The Neumann gap of a polyomino of 23 squares

· · · · · · A · ·
· · · B · C D · ·
· E F G H I J · ·
· · · K · L M N O
P Q R S · T · U ·
· V · · · · · · ·
· W · · · · · · ·

With ∂ψ/∂n = 0 on the boundary of these 23 unit squares, the continuum −∇² has λ₁ = 0. Bound λ₂. Refine the bounds with high-order elements.

Bounds are rounded outwards (lower ones down, upper ones up). Widths come from the printed bounds.

Let m be the mean of ψ on a square. Over adjacent pairs, Σ(m − m′)² ≤ ∫|∇ψ|², and the variance within the squares is at most ∫|∇ψ|²/π². Adding the variances between and within them gives 1/λ₂ ≤ 1/a + 1/π², where a is the gap of the squares' graph Laplacian.

Dropping DJ and LM leaves a tree. Join every pair of squares by its path. By Cauchy–Schwarz, 23/a is at most the largest total length of the paths through one link.

link | smaller side | sizes | each side's summed distances to it | total length
GH | BEFGKPQRSVW | 11, 12 | 30, 34 | 11×12 + 12×30 + 11×34 = 866
HI | ACDIJLMNOTU | 11, 12 | 23, 41 | 11×12 + 12×23 + 11×41 = 859
GK | KPQRSVW | 7, 16 | 19, 50 | 7×16 + 16×19 + 7×50 = 766
KS | PQRSVW | 6, 17 | 13, 66 | 6×17 + 17×13 + 6×66 = 719
RS | PQRVW | 5, 18 | 8, 83 | 5×18 + 18×8 + 5×83 = 649
IJ | JMNOU | 5, 18 | 9, 62 | 5×18 + 18×9 + 5×62 = 562
QR | PQVW | 4, 19 | 4, 101 | 4×19 + 19×4 + 4×101 = 556
JM | MNOU | 4, 19 | 5, 80 | 4×19 + 19×5 + 4×80 = 491
MN | NOU | 3, 20 | 2, 99 | 3×20 + 20×2 + 3×99 = 397
CI | ACD | 3, 20 | 3, 70 | 3×20 + 20×3 + 3×70 = 330
QV | VW | 2, 21 | 1, 121 | 2×21 + 21×1 + 2×121 = 305
CD | AD | 2, 21 | 1, 90 | 2×21 + 21×1 + 2×90 = 243
FG | EF | 2, 21 | 1, 73 | 2×21 + 21×1 + 2×73 = 209
IL | LT | 2, 21 | 1, 73 | 2×21 + 21×1 + 2×73 = 209
VW | W | 1, 22 | 0, 142 | 22 + 142 = 164
PQ | P | 1, 22 | 0, 123 | 22 + 123 = 145
NO | O | 1, 22 | 0, 120 | 22 + 120 = 142
NU | U | 1, 22 | 0, 120 | 22 + 120 = 142
AD | A | 1, 22 | 0, 111 | 22 + 111 = 133
EF | E | 1, 22 | 0, 94 | 22 + 94 = 116
LT | T | 1, 22 | 0, 94 | 22 + 94 = 116
BG | B | 1, 22 | 0, 75 | 22 + 75 = 97

So a ≥ 23/866 and λ₂ ≥ 0.0264. The full Laplacian has the diagonal (1, 1, 2, 3, 1, 2, 4, 2, 4, 3, 2, 3, 3, 3, 1, 1, 3, 2, 2, 1, 1, 2, 1). With 0.0422 taken off it, the pivots are 0.958, 0.958, 1.96, 1.40, 0.958, 0.914, 1.82, 1.41, 2.55, 1.52, 1.11, 2.33, 1.46, 2.27, 0.518, 0.958, 1.91, 1.44, 0.274, −0.061, 3.41, 1.04, 0.00059. Only T's is negative, so a > 0.0422 and λ₂ ≥ 0.0420. From above, try a bilinear ψ with these corner values:

  ·   ·   ·   ·   ·   · −10 −10   ·   ·
  ·   ·   ·   1   1  −9 −10 −10   ·   ·
  ·   3   3   2   0  −7 −10 −10   ·   ·
  ·   3   3   4   2  −7 −10 −12 −14 −14
 21  20  17  11   9 −10 −11 −13 −14 −14
 21  20  18  13  11 −11 −11 −14 −14   ·
  ·  21  21   ·   ·   ·   ·   ·   ·   ·
  ·  22  22   ·   ·   ·   ·   ·   ·   ·

Summed from A to W, ∫|∇ψ|² = (0 + 10 + 34 + 0 + 0 + 10 + 48 + 394 + 54 + 16 + 318 + 52 + 30 + 16 + 0 + 6 + 40 + 196 + 48 + 4 + 4 + 34 + 6)/6 = 220, ∫ψ² = (3600 + 40 + 2932 + 3600 + 324 + 328 + 168 + 520 + 2628 + 3976 + 1680 + 3274 + 4776 + 6328 + 7056 + 15132 + 12676 + 7930 + 4380 + 4162 + 6808 + 14416 + 16644)/36 = 20563/6 and ∫ψ = −7/4. Without its mean, ψ gives λ₂ ≤ 0.0642. On triangles of diameter h, Crouzeix–Raviart elements with Liu's correction, and conforming linear ones, give these lower and upper bounds:

h | edges | lower | upper | width/upper | time
1 | 160 | 0.0477 | 0.0641 | 26% | 10 ms
1/2 | 596 | 0.0515 | 0.0581 | 11% | 30 ms
1/4 | 2296 | 0.0532 | 0.0559 | 4.8% | 50 ms
1/8 | 9008 | 0.0540 | 0.0551 | 2.0% | 0.4 s (also bounding λ₃ to λ₆)

The finest mesh also proves λ₃ ≥ ρ = 0.173. For a normalized trial state u of energy Λ < ρ and a field σ with div σ = −Λu and σ·n = 0 on the walls, let η² = ∫|σ − ∇u|². Lehmann–Goerisch gives 1/λ₂ ≤ 1/Λ + ρη²/(Λ²(ρ − Λ)).

degree | triangles | η² | lower | upper Λ | width/upper | time
2 | 92 | 0.0021 | 0.0530 | 0.0560 | 5.4% | 20 ms
3 | 428, graded | 2.6×10⁻⁵ | 0.054498 | 0.0545367 | 0.071% | 60 ms
4 | 764, graded | 7.7×10⁻⁷ | 0.0545172 | 0.0545184 | 0.0022% | 0.2 s